Quantum bond vibrations in an acyclic C₁₁H₁₃⁻ skeleton

In a Su–Schrieffer–Heeger model without Coulomb terms, 12 π electrons in all, each of spin ½, move on 11 carbon atoms, bonded along 1–2–3–4–5–6–7–8, 5–9–10–11. The one-electron matrix h has −t on each of the 10 bonds, and each t is the coordinate of its own untruncated oscillator, with the potential (t − 1)²/κ and the quantum ω. In units of an unstrained bond's hopping, κ = 1 and ω = 0.1. Enclose the ground energy E, counted from the free oscillators' zero-point energy.

Bounds are rounded outwards (lower ones down, upper ones up), and both terms of a bond's energy are rounded so as to lower it. The tables' gaps come from the printed numbers.

At t = 1, det(x + h) = x(x − 1)(x + 1)(x² − 2)(x⁶ − 7x⁴ + 12x² − 2). The occupied Hückel levels are −2.084, −1.572, −1.414, −1.000, −0.432, 0, which give −13.004. A Lewis structure that doubles 1–2, 3–4, 5–9, 7–8, 10–11, at t = 2, gives E ≤ −5·3 = −15.

At any geometry the electrons' energy is at least −tr|X| + μ, with X = h − μ, and tr|X| ≤ tr(A + XA⁻¹X)/2 for every matrix A > 0. That is quadratic in the t's, so H lies above a set of softened harmonic oscillators. For μ = 0 and a diagonal A, each atom adds −A/2. A bond gains −ct², with c the mean of 1/A on its two atoms, and its ground energy is −c/(1 − κc) + (ω/2)(√(1 − κc) − 1).
A = 2.4, as in McClelland's bound, gives E ≥ −11·1.2 − 10(0.7143 + 0.0119) = −20.462. Better, take A = 1.9 on the three atoms with one bond, 2.4 on the seven atoms with two bonds and 2.8 on the one atom with three bonds:
three bonds of type 1–2: c = 215/456, 1 − κc = 241/456, energy −0.8922 − 0.0137
four bonds of type 2–2: c = 5/12, 1 − κc = 7/12, energy −0.7143 − 0.0119
three bonds of type 2–3: c = 65/168, 1 − κc = 103/168, energy −0.6311 − 0.0109
So E ≥ −(3·1.9 + 7·2.4 + 1·2.8)/2 − 3·0.9059 − 4·0.7262 − 3·0.642 = −20.1985.

From above, relaxing the bonds to t = 1 + κp, with p the bond order, moves the levels to −3.29, −2.63, −2.38, −1.77, −1.02, 0, at an elastic cost of 4.625. From the unrounded levels, that determinant gives E ≤ −17.538, and mixing in states with one phonon and one electron–hole pair gives E ≤ −17.579 (20 ms). The unrounded levels' HOMO–LUMO gap goes from 0.432 to 1.017. The tables give upper minus lower bound relative to the upper bound's gain over Hückel, here 4.575. The choice A = |X|, with μ at the Fermi level, makes the inequality exact at one geometry. At the relaxed one its diagonal is 1.81, 2.28, 2.14, 2.12, 2.49, 1.91, 2.32, 1.69, 1.91, 2.32, 1.69. The first two rows are worked above, and the last bound is a separate certificate with a full matrix A.
A | E ≥ | gap
a number | −20.462 | 63%
by number of bonds | −20.1985 | 57%
|X| with every t ≈ 1.65 | no bound: the oscillators are unstable | undefined
|X| at the relaxed geometry | no bound: the oscillators are unstable | undefined
optimized (40 ms) | −17.777 | 4.3%

The optimized A leaves frequencies of 0.27, 0.32, 0.41, 0.43, 0.50, 0.61, 0.72, 0.74, 0.75, 0.78 times ω. Against the determinant it loses 0.239, 6.4% of that in the potential's minimum and 93.6% in zero-point energy, while the phonon admixture gains 0.041. Uncertified:
bonds | Hückel p | relaxed t | mean t in the lower bound
1–2 | 0.87 | 1.94 | 1.91
2–3 | 0.48 | 1.35 | 1.37
3–4 | 0.79 | 1.88 | 1.84
4–5 | 0.45 | 1.34 | 1.37
5–6, 5–9 | 0.58 | 1.63 | 1.60
6–7, 9–10 | 0.57 | 1.49 | 1.50
7–8, 10–11 | 0.80 | 1.85 | 1.84

one change | range of relaxed t | E ≥, relaxed A | E ≥, optimized A | E ≤ | gap
ω = 0.03 | as above | unstable | −17.615 | −17.551 | 1.4%
ω = 0.3 | as above | unstable | −18.193 | −17.649 | 12%
ω = 0.5 | as above | unstable | −18.571 | −17.709 | 18%
ω = 1 | as above | unstable | −19.424 | −17.829 | 33%
κ = 0.1 | 1.04 to 1.09 | −13.482 | −13.482 | −13.454 | 6.2%
κ = 0.2 | 1.09 to 1.18 | −13.959 | −13.958 | −13.907 | 5.6%
κ = 0.3 | 1.13 to 1.27 | −14.436 | −14.434 | −14.360 | 5.5%
κ = 1.2 | 1.39 to 2.13 | unstable | −18.743 | −18.511 | 4.2%
κ = 1.5 | 1.45 to 2.43 | unstable | −20.207 | −19.918 | 4.2%